Inner projections for two anyons with statistics parameter 2/5 in a trap, with dipolar repulsion

Two anyons in a plane gain the phase exp(iπα), α = 2/5, on exchange, and their wavefunction vanishes at contact. They have H = ½(p₁² + p₂² + r₁² + r₂²) + V in oscillator units, with V = 20/r³ at distance r. E is the lowest level with relative angular momentum −2 + α and an unexcited centre of mass.

Bounds are rounded outwards (lower ones down, upper ones up). Gaps come from the printed numbers.

Write the state as f(r) times the free r^(8/5) exp(−r²/4). On f, H = 18/5 + K + V, and means ⟨…⟩ have the weight r^(21/5) exp(−r²/2). Here Krᵏ = k rᵏ − k(k + 16/5) rᵏ⁻², so Kr = −(21/5)/r + r and Kr² = −52/5 + 2r². Its levels are 0, 2, 4, … ⟨Krᵏ⟩ = 0 and ⟨r⟩ = μ = √2 Γ(31/10)/Γ(13/5) ≈ 2.173930 give ⟨r⁻¹⟩ = (5/21)μ, ⟨r²⟩ = 26/5, ⟨r³⟩ = (31/5)μ, ⟨r⁴⟩ = 936/25, ⟨r⁵⟩ = (1271/25)μ, ⟨r⁶⟩ = 43056/125 and ⟨r⁷⟩ = (64821/125)μ.

Schwarz's inequality gives V ≥ |g⟩⟨g|/⟨g²/V⟩ for any g. Choosing g = (K − ε)f makes this weaker repulsion solvable: it lifts as many of K's levels above ε as the quadratic form G = ⟨fg⟩ + ⟨g²/V⟩ has negative directions. Try f = 1, with Kf = 0 and 1/V = r³/20:
⟨r³f²⟩ = ⟨r³⟩ = (31/5)μ.
So G ≈ 0.67392ε² − ε, negative from 0 to 1.484. Hence E − 18/5 ≥ 1.483.

At ε = 1.687, one level must be lifted:
f = 1 − 0.19r − 1.2r²
g = 0.798/r + 10.793 + 0.13053r − 0.3756r²
⟨fg⟩ ≈ ⟨0.798/r + 10.64138 − 2.87774r − 13.352r² − 0.085272r³ + 0.45072r⁴⟩ ≈ −48.9064
⟨g²/V⟩ ≈ ⟨0.0318402r + 0.8612814r² + 5.834859r³ + 0.1109081r⁴ − 0.4045332r⁵ − 0.004902707r⁶ + 0.007053768r⁷⟩ ≈ 48.8978.
G ≈ −0.0086 < 0, so E − 18/5 ≥ 1.687. Bazley's projection on 1, 2, 4, 8 and 16 of K's eigenfunctions gives 1.483, 1.6870, 1.6887, 1.68988 and 1.690337.

Building f from the first n of 1, r, r², …, with Rayleigh–Ritz in the same, encloses E − 18/5. Gaps are relative to V's shift of this level, about 1.69.
n | lower | upper | gap | time
2 | 1.61 | 1.85 | 14% | 8 ms
3 | 1.6871 | 1.6920 | 0.29% | 10 ms
4 | 1.69015 | 1.69052 | 0.022% | 10 ms
6 | 1.690348 | 1.690440 | 0.0054% | 20 ms
8 | 1.690370 | 1.690382 | 0.00071% | 30 ms
12 | 1.69037869 | 1.69037889 | 1.2×10⁻⁵% | 60 ms
16 | 1.690378723 | 1.690378738 | 8.9×10⁻⁷% | 0.10 s
So 5.290378723 ≤ E ≤ 5.290378738.